BC₄²⁸⁺ as an even chain of five: a lower bound from the local energy of a combination of Slater functions

An electron moves around these fixed nuclei, with positions (x, y, z) in bohr:
  1: charge 5 at (0, 0, −0.524)
  2: charge 6 at (0, 0, −0.284)
  3: charge 6 at (0, 0, −0.044)
  4: charge 6 at (0, 0, 0.196)
  5: charge 6 at (0, 0, 0.436)
E is the ground-state energy. In atomic units, without the constant repulsion between the nuclei, H = −∇²/2 + V, where V is the sum over the nuclei of −(charge)/(distance from the nucleus). Write Δ for ∇².
A variational calculation with many Gaussians gives E ≈ −91.44 (computed). The task is to prove a lower bound without a basis set.

Terms that are alike share a coefficient, and are written as sums:
  Σ is over all the nuclei
  Σ_A is over nucleus 1
  Σ_B is over nucleus 2
  Σ_C is over nucleus 3
  Σ_D is over nucleus 4
  Σ_F is over nucleus 5
  Σ_L is over the pair (2, 3), 0.24 apart
  Σ_M is over the pair (3, 4), 0.24 apart
  Σ_N is over the pair (4, 5), 0.24 apart
Inside a sum, a is the electron's distance from the first nucleus and b from the second. So |∇a| = 1 and Δa = 2/a, and c = ∇a·∇b is the cosine of the angle between the directions to the two nuclei. Also r² = x² + y² + z².

For a positive function P, which may have cusps but no kink across a surface, the local energy of φ = P is
  W = Hφ/φ = V − ΔP/(2P).
For any state ψ, integration by parts gives ⟨ψ|H − W|ψ⟩ = ∫|∇ψ − ψ∇φ/φ|²/2 ≥ 0, so E ≥ inf W (Barta's inequality). If P is a linear combination of fixed functions, W ≥ a given bound is one linear constraint on the coefficients for each point, so the best bound comes from linear programs, and needs no integrals. Only a few constraints are active. Adding a multiple of f to P changes W at the rate ((V − W)f − Δf/2)/P. The sum of these rates, weighted by the active constraints' Lagrange multipliers, is the rate at which the best bound starts to change, so it gives the coefficient's sign. The exception is an f that outgrows P far away, as a negative coefficient would then make P negative. Limits are for ε → 0⁺. Where W diverges, the constraint is that its leading coefficient is not negative, and the rates are those of that coefficient. The rates use the printed coefficients. Multipliers and optimized values are only computed. The multipliers add up to 1, apart from those where W diverges, and negligible ones are left out. “Proved” means that P > 0 and W ≥ the bound were verified for all configurations by interval arithmetic on boxes, with 1/r as a coordinate far away, and with each pole bounded through its coefficient. Proved bounds are rounded down, and the gaps and their percentages come from the bounds and E as printed.

Far away, W tends to −k²/2 if P falls off as exp(−kr), so the bound can only approach E if k ≤ √(−2E) ≈ 13.5. Start with equal orbitals on all the nuclei, P = Σ(exp(−12a)). At a nucleus, W has a pole with coefficient 12/P minus the charge. For one nucleus of each kind:
  nucleus 1: P ≈ 1.059, coefficient 6.331
  nucleus 2: P ≈ 1.116, coefficient 4.753
  nucleus 3: P ≈ 1.119, coefficient 4.724
  nucleus 4: P ≈ 1.116, coefficient 4.753
  nucleus 5: P ≈ 1.059, coefficient 5.331
No pole is negative, and E ≥ −118 is proved, which leaves a gap of 27 to the computed E. W is lowest at (0, 0, 0.08), 0.12 from nuclei 3 and 4, which is constraint (1).

Each new term comes from a scan of simple ones, with exponents and constants sized from the variational calculation. Every candidate in turn is added, with all the coefficients roughly optimized, and is set aside if that fails or makes them very large. One of the rest is picked by how close its bound comes to the computed E, with a penalty for a long formula. The other candidates shown are sampled afterwards, favouring those that gain, but leaving out any that beat it or nearly tie. Pairs of the candidates shown are tried too, though some may be skipped. A pair is kept only if it looks clearly better than those tried that include the term picked and have no tiny coefficient. The search also tries dropping a term that it added earlier. These tries are reported only when they are adopted.

Round 1. About 150 candidates are tried for a term βf, including these:
  f = Σ_L((a + b)² exp(−6a − 6b)), Δf = Σ_L((4(a + b)/a − 12(a + b)²/a + 4(a + b)/b − 12(a + b)²/b + 4(1 + c) − 48(1 + c)(a + b) + 72(1 + c)(a + b)²) exp(−6a − 6b)). It outgrows P far away, so β ≥ 0.
  f = Σ_C(a exp(−12a)), Δf = Σ_C((2/a − 48 + 144a) exp(−12a)). It outgrows P far away, so β ≥ 0.
  f = Σ_C(a² exp(−20a)), Δf = Σ_C((6 − 120a + 400a²) exp(−20a)).
  f = Σ_N(exp(−6a − 6b)/(a + b)), Δf = Σ_N((−12/(a(a + b)) − 12/(b(a + b)) + 72(1 + c)/(a + b) − 2/(a(a + b)²) − 2/(b(a + b)²) + 24(1 + c)/(a + b)² + 4(1 + c)/(a + b)³) exp(−6a − 6b)).
  f = Σ_L((a − b)² exp(−6a − 6b)), Δf = Σ_L((4(a − b)/a − 12(a − b)²/a − 4(a − b)/b − 12(a − b)²/b + 4(1 − c) + 72(1 + c)(a − b)²) exp(−6a − 6b)).
With all the coefficients optimized again:
  f | rate at (1) | best β | bound
  Σ_L((a + b)² exp(−6a − 6b)) | 0.14 | no gain (meaning under about 1% of what is left to gain)
  Σ_C(a exp(−12a)) | 1.8 | 5.3 | −110.2
  Σ_C(a² exp(−20a)) | 0.16 | 68 | −108.9
  Σ_N(exp(−6a − 6b)/(a + b)) | −18 | −0.032 | −116.8
  Σ_L((a − b)² exp(−6a − 6b)) | 0.077 | no gain
Keep Σ_C(a² exp(−20a)), so that P = Σ(exp(−12a)) + β Σ_C(a² exp(−20a)).
With β = 70, E ≥ −108.9 is proved, which leaves a gap of 17.
At the optimum, the active constraint is:
  (1) (0.21, 0, 0.14), 0.22 from nucleus 4: multiplier 1

Round 2. About 150 candidates are tried for a term γf, including these:
  f = Σ_L(exp(−12b)/(0.5 + a)), Δf = Σ_L((−24/(b(0.5 + a)) + 144/(0.5 + a) − 2/(a(0.5 + a)²) + 24c/(0.5 + a)² + 2/(0.5 + a)³) exp(−12b)).
  f = Σ_F(a exp(−20a)), Δf = Σ_F((2/a − 80 + 400a) exp(−20a)).
  f = Σ_A(exp(−12a)), Δf = Σ_A((144 − 24/a) exp(−12a)).
  f = Σ_N(exp(−12a − 6b)), Δf = Σ_N((−24/a − 12/b + 180 + 144c) exp(−12a − 6b)).
  f = Σ_D(exp(−12a)/(0.2 + a)), Δf = Σ_D((−24/(a(0.2 + a)) + 144/(0.2 + a) − 2/(a(0.2 + a)²) + 24/(0.2 + a)² + 2/(0.2 + a)³) exp(−12a)).
  f = Σ_B(a³ exp(−12a)), Δf = Σ_B((12a − 96a² + 144a³) exp(−12a)). It outgrows P far away, so γ ≥ 0.
  f = Σ_M((a − b)² exp(−6a − 6b)), Δf = Σ_M((4(a − b)/a − 12(a − b)²/a − 4(a − b)/b − 12(a − b)²/b + 4(1 − c) + 72(1 + c)(a − b)²) exp(−6a − 6b)).
With all the coefficients optimized again:
  f | rate at (1) | best γ | bound
  Σ_L(exp(−12b)/(0.5 + a)) | −3.9 | −0.14 | −108.3
  Σ_F(a exp(−20a)) | −0.13 | no gain
  Σ_A(exp(−12a)) | −0.051 | no gain
  Σ_N(exp(−12a − 6b)) | −2.9 | no gain
  Σ_D(exp(−12a)/(0.2 + a)) | −20 | −0.093 | −107.5
  Σ_B(a³ exp(−12a)) | 0.065 | 15 | −108.1
  Σ_M((a − b)² exp(−6a − 6b)) | −0.24 | −2.9 | −108.2
Keep Σ_D(exp(−12a)/(0.2 + a)), so that P = Σ(exp(−12a)) + β Σ_C(a² exp(−20a)) + γ Σ_D(exp(−12a)/(0.2 + a)).
With γ = −0.09 and β = 60, E ≥ −107.6 is proved, which leaves a gap of 16.
At the optimum, the active constraints are:
  (1) (0.227, 0, −0.216), 0.24 from nucleus 2: multiplier 1
  (2) (ε, 0, 0.196), on nucleus 4: the coefficient of 1/ε in W, multiplier 0.02
One more step was tried here, but is left out, as it gained little or was not proved.

Round 3. So far k = 12. Try other values in P = Σ(exp(−ka)) + β Σ_C(a² exp(−20a)) + γ Σ_D(exp(−ka)/(0.2 + a)), optimizing the coefficients for each:
  k = 9.7: −107.7
  k = 10: −107.1
  k = 11: −105.5
  k = 12: −107.5
  k = 13: −115.0
Keep k = 11, so that P = Σ(exp(−11a)) + β Σ_C(a² exp(−20a)) + γ Σ_D(exp(−11a)/(0.2 + a)).
With γ = −0.05 and β = 80, E ≥ −105.6 is proved, which leaves a gap of 14.

Round 4. About 150 candidates are tried for a term δf, including these:
  f = Σ_N(exp(−11a − 5.5b)), Δf = Σ_N((−22/a − 11/b + 151.25 + 121c) exp(−11a − 5.5b)).
  f = Σ_F(exp(−11a)), Δf = Σ_F((121 − 22/a) exp(−11a)).
  f = z² exp(−11√(0.03 + r²))/(0.03 + r²), Δf = (2/(0.03 + r²) − 77z²/((0.03 + r²)√(0.03 + r²)) − 14z²/(0.03 + r²)² + 121r²z²/(0.03 + r²)² + 55r²z²/((0.03 + r²)²√(0.03 + r²)) + 8r²z²/(0.03 + r²)³) exp(−11√(0.03 + r²)).
  f = Σ_L(exp(−11a)/(0.5 + b)), Δf = Σ_L((−22/(a(0.5 + b)) + 121/(0.5 + b) − 2/(b(0.5 + b)²) + 22c/(0.5 + b)² + 2/(0.5 + b)³) exp(−11a)).
  f = r² exp(−11√(0.03 + r²)), Δf = (6 + 121r⁴/(0.03 + r²) + 11r⁴/((0.03 + r²)√(0.03 + r²)) − 77r²/√(0.03 + r²)) exp(−11√(0.03 + r²)). It outgrows P far away, so δ ≥ 0.
With all the coefficients optimized again:
  f | best δ | bound
  Σ_N(exp(−11a − 5.5b)) | no gain
  Σ_F(exp(−11a)) | −0.60 | −104.2
  z² exp(−11√(0.03 + r²))/(0.03 + r²) | 1.1 | −103.8
  Σ_L(exp(−11a)/(0.5 + b)) | −0.042 | −105.3
  r² exp(−11√(0.03 + r²)) | no gain
Keep z² exp(−11√(0.03 + r²))/(0.03 + r²), so that P = Σ(exp(−11a)) + β Σ_C(a² exp(−20a)) + γ Σ_D(exp(−11a)/(0.2 + a)) + δz² exp(−11√(0.03 + r²))/(0.03 + r²).
With δ = 1, γ = −0.07 and β = 40, E ≥ −104 is proved, which leaves a gap of 13.

Round 5. About 150 candidates are tried for a term ηf, including these:
  f = Σ_M(exp(−5.5a − 5.5b)/(a + b)), Δf = Σ_M((−11/(a(a + b)) − 11/(b(a + b)) + 60.5(1 + c)/(a + b) − 2/(a(a + b)²) − 2/(b(a + b)²) + 22(1 + c)/(a + b)² + 4(1 + c)/(a + b)³) exp(−5.5a − 5.5b)).
  f = Σ_M(a² exp(−11b)), Δf = Σ_M((6 − 22a²/b + 121a² − 44ac) exp(−11b)). It outgrows P far away, so η ≥ 0.
  f = Σ_L(exp(−8.8a − 2.2b)), Δf = Σ_L((−17.6/a − 4.4/b + 4.84(17 + 8c)) exp(−8.8a − 2.2b)).
  f = Σ_N(exp(−11a − 5.5b)).
  f = Σ_F(exp(−11a)).
  f = Σ_F(exp(−11a)/(0.5 + a)), Δf = Σ_F((−22/(a(0.5 + a)) + 121/(0.5 + a) − 2/(a(0.5 + a)²) + 22/(0.5 + a)² + 2/(0.5 + a)³) exp(−11a)).
With all the coefficients optimized again:
  f | best η | bound
  Σ_M(exp(−5.5a − 5.5b)/(a + b)) | no gain
  Σ_M(a² exp(−11b)) | 0.68 | −101.9
  Σ_L(exp(−8.8a − 2.2b)) | no gain
  Σ_N(exp(−11a − 5.5b)) | 0.088 | −101.9
  Σ_F(exp(−11a)) | −0.40 | −102.9
  Σ_F(exp(−11a)/(0.5 + a)) | −0.33 | −101.6
Keep Σ_F(exp(−11a)/(0.5 + a)), so that P = Σ(exp(−11a)) + β Σ_C(a² exp(−20a)) + γ Σ_D(exp(−11a)/(0.2 + a)) + δz² exp(−11√(0.03 + r²))/(0.03 + r²) + η Σ_F(exp(−11a)/(0.5 + a)).
With η = −0.3, δ = 1, γ = −0.07 and β = 65, E ≥ −101.8 is proved, which leaves a gap of 10.

So far, P = Σ(exp(−11a)) + 65 Σ_C(a² exp(−20a)) − 0.07 Σ_D(exp(−11a)/(0.2 + a)) + z² exp(−11√(0.03 + r²))/(0.03 + r²) − 0.3 Σ_F(exp(−11a)/(0.5 + a))
gives E ≥ −101.8. The gap is 11% of the binding energy, −E.

The search went further. Those steps are left out, as each gained little or was not proved, but they did lead to a better bound. The best one proved is E ≥ −101, which leaves a gap of 9.6, and comes from
  P = Σ(exp(−11a)) + 58 Σ_C(a² exp(−20a)) − 0.08 Σ_D(exp(−11a)/(0.2 + a)) + 0.7z² exp(−11√(0.03 + r²))/(0.03 + r²) − 0.3 Σ_F(exp(−11a)/(0.5 + a)) − 3 Σ_L((a − b)² exp(−5.5a − 5.5b)).